Exactly solvable pieces for the spin-3/2 Heisenberg model on the star lattice, J = (1, 1/3)

Spins 3/2 sit on the infinite star lattice (3.12²). Its 2D cell has six sites (A1 to A6), and A6(0,−1) is A6 shifted by (0,−1) cells. Each cell's nine bonds form two symmetry classes:
class 1, J₁ = 1: A1–A2, A1–A3, A2–A3, A4–A5, A4–A6, A5–A6 (making triangles)
class 2, J₂ = 1/3: A1–A6(0,−1), A2–A4, A3–A5(−1,0) (making dimers)
H = Σ J Sᵢ·Sⱼ counts each bond once, with ħ = 1. Bound the ground-state energy per site, e.

Decimal bounds are rounded outwards (lower ones down, upper ones up). Gaps and percentages come from the printed numbers.

Let cₖ be the mean of ⟨S·S⟩ over class k. The classes have 1 and 1/2 bonds per site, so e = c₁ + (1/6)c₂. An operator inequality on a small piece, averaged over its symmetry copies, constrains c₁ and c₂ in any state. Minimizing e under such constraints gives a lower bound. A piece's sites are numbered as listed, and a sum of spins shares its letter with its quantum number.

Single bonds allow −15/4 ≤ c₁, c₂ ≤ 9/4, so e ≥ −35/8, with the optimum c = (−15/4, −15/4).

Stars.
(a) On the two-arm star {A1, A2, A3}, K = S₂+S₃ and T = S₁+K give S₁·K = (1/2)T(T+1) − (1/2)K(K+1) − 15/8, with minimum −6 at (K, T) = (3, 3/2) (next −9/2 at (2, 1/2), then −7/2 at (3, 5/2)). Its two bonds of class 1 give 2c₁ ≥ −6, which the last optimum's −15/2 violates.
(b) On the three-arm star {A1, A2, A3, A6(0,−1)}, K = S₂+S₃+S₄ and T = S₁+K give S₁·K = (1/2)T(T+1) − (1/2)K(K+1) − 15/8, with minimum −33/4 at (K, T) = (9/2, 3) (next −27/4 at (7/2, 2), then −21/4 at (5/2, 1)). Its bonds 1–2, 1–3 (class 1) and 1–4 (class 2) give 2c₁ + c₂ ≥ −33/4, which the last optimum's −45/4 violates.
By (a) and (b), e = (1/3)(2c₁) + (1/6)(2c₁ + c₂) ≥ −2 − 11/8 = −27/8, now at c = (−3, −9/4).

Simplices.
(c) On the triangle {A1, A2, A3}, T = S₁+S₂+S₃ gives S₁·S₂ + S₁·S₃ + S₂·S₃ = (1/2)T(T+1) − 45/8, with minimum −21/4 at T = 1/2 (next −15/4 at 3/2, then −5/4 at 5/2). Its three bonds of class 1 give 3c₁ ≥ −21/4, which the last optimum's −9 violates.
By c₂ ≥ −15/4 and (c), e = (1/6)c₂ + (1/3)(3c₁) ≥ −5/8 − 7/4 = −19/8, now at c = (−7/4, −15/4).

Pieces with weighted inner bonds.
(d) On the tailed triangle {A1, A6(0,−1), A2, A3}, K = S₃+S₄, L = S₂+K and T = S₁+L give 4S₁·L + 3S₃·S₄ = 2T(T+1) − 2L(L+1) + (3/2)K(K+1) − 75/4, with minimum −117/4 at (K, L, T) = (1, 5/2, 1) and (2, 7/2, 2) (next −105/4 at (0, 3/2, 0) and (3, 9/2, 3)). Its bonds 1–3, 1–4, 3–4 (class 1) and 1–2 (class 2), counted with their weights, give 11c₁ + 4c₂ ≥ −117/4, which the last optimum's −137/4 violates.
By (c) and (d), e = (13/72)(3c₁) + (1/24)(11c₁ + 4c₂) ≥ −91/96 − 39/32 = −13/6, now at c = (−7/4, −5/2).

Trial states give upper bounds.
Point the spins in a plane, with A1 at 0°, A2 at 120°, A3 at 240°, A4 at 300°, A5 at 60°, A6 at 180° in every cell. Then c₁ = (9/4)cos 120° and c₂ = (9/4)cos 180°, so e ≤ −3/2 = −1.5.
Or isolate the triangles {A1, A2, A3} and {A4, A5, A6}, repeated in every cell. Rotation-averaged ground states make all other bonds vanish. On {A1, A2, A3}, the levels are those of (c). So e ≤ (−2 × 21/4)/6 = −7/4 = −1.75.

Each row keeps the pieces above it, except in the last column. Gaps run from the exact fractions above to the −7/4 of the product of pieces, relative to its magnitude.
pieces added | inequalities kept for these pieces (the strongest for each left side) | e ≥ | gap | e ≥ from these and single bonds
single bonds | 4 | −4.3750 | 150% | −4.3750
stars | 3 | −3.3750 | 93% | −3.3750
simplices | 1 | −2.3750 | 36% | −2.3750
pieces with weighted inner bonds | 8 | −2.1667 | 24% | −2.2750
The last column also rests on:
  5c₁ ≥ −39/4, from weights 2 (1–2, 1–3) and 1 (2–3) on the triangle {A1, A2, A3}
  for pieces with weighted inner bonds, e = (13/120)(5c₁) + (1/24)(11c₁ + 4c₂) ≥ −169/160 − 39/32 = −91/40
Of the inequalities kept in all rows together, seven aren't printed above, as no bound in the table needs them.

So −2.1667 ≤ e ≤ −1.7500. The product of pieces, with c = (−7/4, 0), leaves slack 0 in (c) and 10 in (d). Multiplied by 13/72 and 1/24, that is 0% and 100% of the gap of 5/12. With e ≤ −7/4, single bonds and the lettered inequalities force −1.750 ≤ c₁ ≤ −1.125; c₂ ≤ 0.000.

Varying J₂ alone needs no new inequality. The bound is then a broken line:
J₂ | optimal c | e ≥
0 to 8/11 | (−7/4, −5/2) | −7/4 − (5/4)J₂
8/11 to 2 | (−57/44, −15/4) | −57/44 − (15/8)J₂